13 repelling beads joined by 15 springs

Classical beads a to m move in a plane. Each of the springs ab, bc, bi, cd, de, dl, ef, fg, fh, hi, hj, ij, jk, kl, km has the energy r²/2, and each of the 78 pairs of beads adds −ln r, r being their distance. Springs can cross. Enclose the lowest energy E₀.

Bounds are rounded outwards (lower ones down, upper ones up), the best c down, and energies in other dimensions up. Unless stated otherwise, gaps come from the printed bounds, and shares of the gap are rounded so that they add up.

For any w > 0, −ln r ≥ m(w) − wr²/2 with m = (1 + ln w)/2, and equality at w = 1/r². Giving each pair a weight w leaves Σ m(w) plus a quadratic form in the positions, with the matrix Ω = L − L(w), where L is the springs' graph Laplacian and L(w) that of the weights. So Ω ⪰ 0 proves E₀ ≥ Σ m(w).

Equal weights. The degrees are 1, 3, 2, 3, 2, 3, 1, 3, 3, 3, 3, 2, 1, and det(λ − L) = λ(λ − 1)(λ³ − 9λ² + 23λ − 13)(λ⁴ − 10λ³ + 32λ² − 36λ + 10)². Its lowest nonzero root, 0.4071, must cover the eigenvalue 13w of L(w), so w = 0.03131 (rounded down) and E₀ ≥ −96.09.

Paths. There are 15, 21, 27, 12, 3 pairs at graph distances D = 1, 2, 3, 4, 5. Try w = c/D². By Cauchy–Schwarz a pair's r² is at most D times the sum of r² along a shortest path, so it loads each spring there by c/D, shared equally among such paths. The loads, divided by c, are
bi fh jk: 1 + 4/2 + 7/3 + 4/4 + 2/5 = 6.7333
cd de dl: 1 + 3/2 + 6/3 + 4/4 = 5.5
bc ef kl: 1 + 3/2 + 6/3 + 2/4 = 5
ab fg km: 1 + 2/2 + 3/3 + 4/4 + 2/5 = 4.4
hi hj ij: 1 + 2/2 + 5/3 + 2/4 + 1/5 = 4.3667
Loads up to 1 keep Ω ⪰ 0, so c ≈ 0.1485. The unrounded c gives m ≈ −0.4535, −1.1467, −1.5521, −1.8398, −2.0630 and E₀ ≥ −101.06. Testing Ω directly allows c = 0.2374, for −82.77.

Free weights. E is convex in the Gram matrix of the beads, so its minimum in 12 dimensions is easy to find, and its unrounded distances give the best w, here rounded down.
pairs | D | r | w | m | r in 2D
ab fg km | 1 | 2.053 | 0.237 | −0.2198 | 2.05–2.13
bc ef kl | 1 | 2.126 | 0.221 | −0.2548 | 1.29–2.14
bi fh jk | 1 | 2.706 | 0.136 | −0.4976 | 2.18–3.36
cd de dl | 1 | 2.450 | 0.166 | −0.3979 | 1.90–3.16
hi hj ij | 1 | 1.985 | 0.253 | −0.1872 | 1.90–2.13
ac eg lm | 2 | 3.788 | 0.0696 | −0.8325 | 2.96–4.09
ai gh jm | 2 | 4.546 | 0.0483 | −1.0152 | 4.12–5.47
bd df dk | 2 | 4.240 | 0.0556 | −0.9448 | 2.56–5.10
bh bj fi fj hk ik | 2 | 4.417 | 0.0512 | −0.9860 | 3.47–5.31
ce cl el | 2 | 4.139 | 0.0583 | −0.9211 | 4.04–5.06
ci eh jl | 2 | 3.282 | 0.0928 | −0.6887 | 1.94–3.26
ad dg dm | 3 | 6.150 | 0.0264 | −1.3172 | 4.64–7.15
ah aj gi gj hm im | 3 | 6.313 | 0.025 | −1.3444 | 5.53–7.44
be bl cf ck ek fl | 3 | 5.471 | 0.0334 | −1.1996 | 3.71–6.46
bf bk fk | 3 | 6.140 | 0.0265 | −1.3153 | 5.83–6.75
ch cj ei ej hl il | 3 | 4.358 | 0.0526 | −0.9725 | 1.75–5.15
dh di dj | 3 | 3.758 | 0.0708 | −0.8239 | 1.67–3.52
ae al cg cm em gl | 4 | 7.373 | 0.0183 | −1.5004 | 5.52–8.48
af ak bg bm fm gk | 4 | 7.973 | 0.0157 | −1.5770 | 7.52–8.78
ag am gm | 5 | 9.667 | 0.0107 | −1.7688 | 9.10–10.67
Ω has the diagonal 0.479, 2.097, 1.125, 2.044, 1.125, 2.097, 0.479, 1.889, 1.889, 1.889, 2.097, 1.125, 0.479, and exact elimination finds only the positive pivots 0.479, 0.882, 0.609, 1.07, 0.630, 1.28, 0.113, 0.216, 0.06, 0.144, 0.04, 0.002. So E₀ ≥ −79.04. Weights of 14 digits (0.02 s) give −78.97, and with the best of 150 descents in 2D,
−78.97 ≤ E₀ ≤ −75.67.

Relative to the spring energy, which the virial theorem fixes at 39, the gap is 52% with equal weights, 65% with paths, 18% with the best c and 8.5% with free weights. The relaxed optimum spans 3 dimensions (numerically), with Σx² = 76.1, 76.1, 19.1 along its principal axes. The trial has Σx² = 98.4, 78.3. Of the gap, from unrounded values, 14.2% is the quadratic form Ω, and the tangents lose 85.8%, led by the rows of ch (19.8%), dh (14.0%) and ci (7.4%). The best energies found in 1D (−57.81) and in 3D (−78.96) obey the same bound.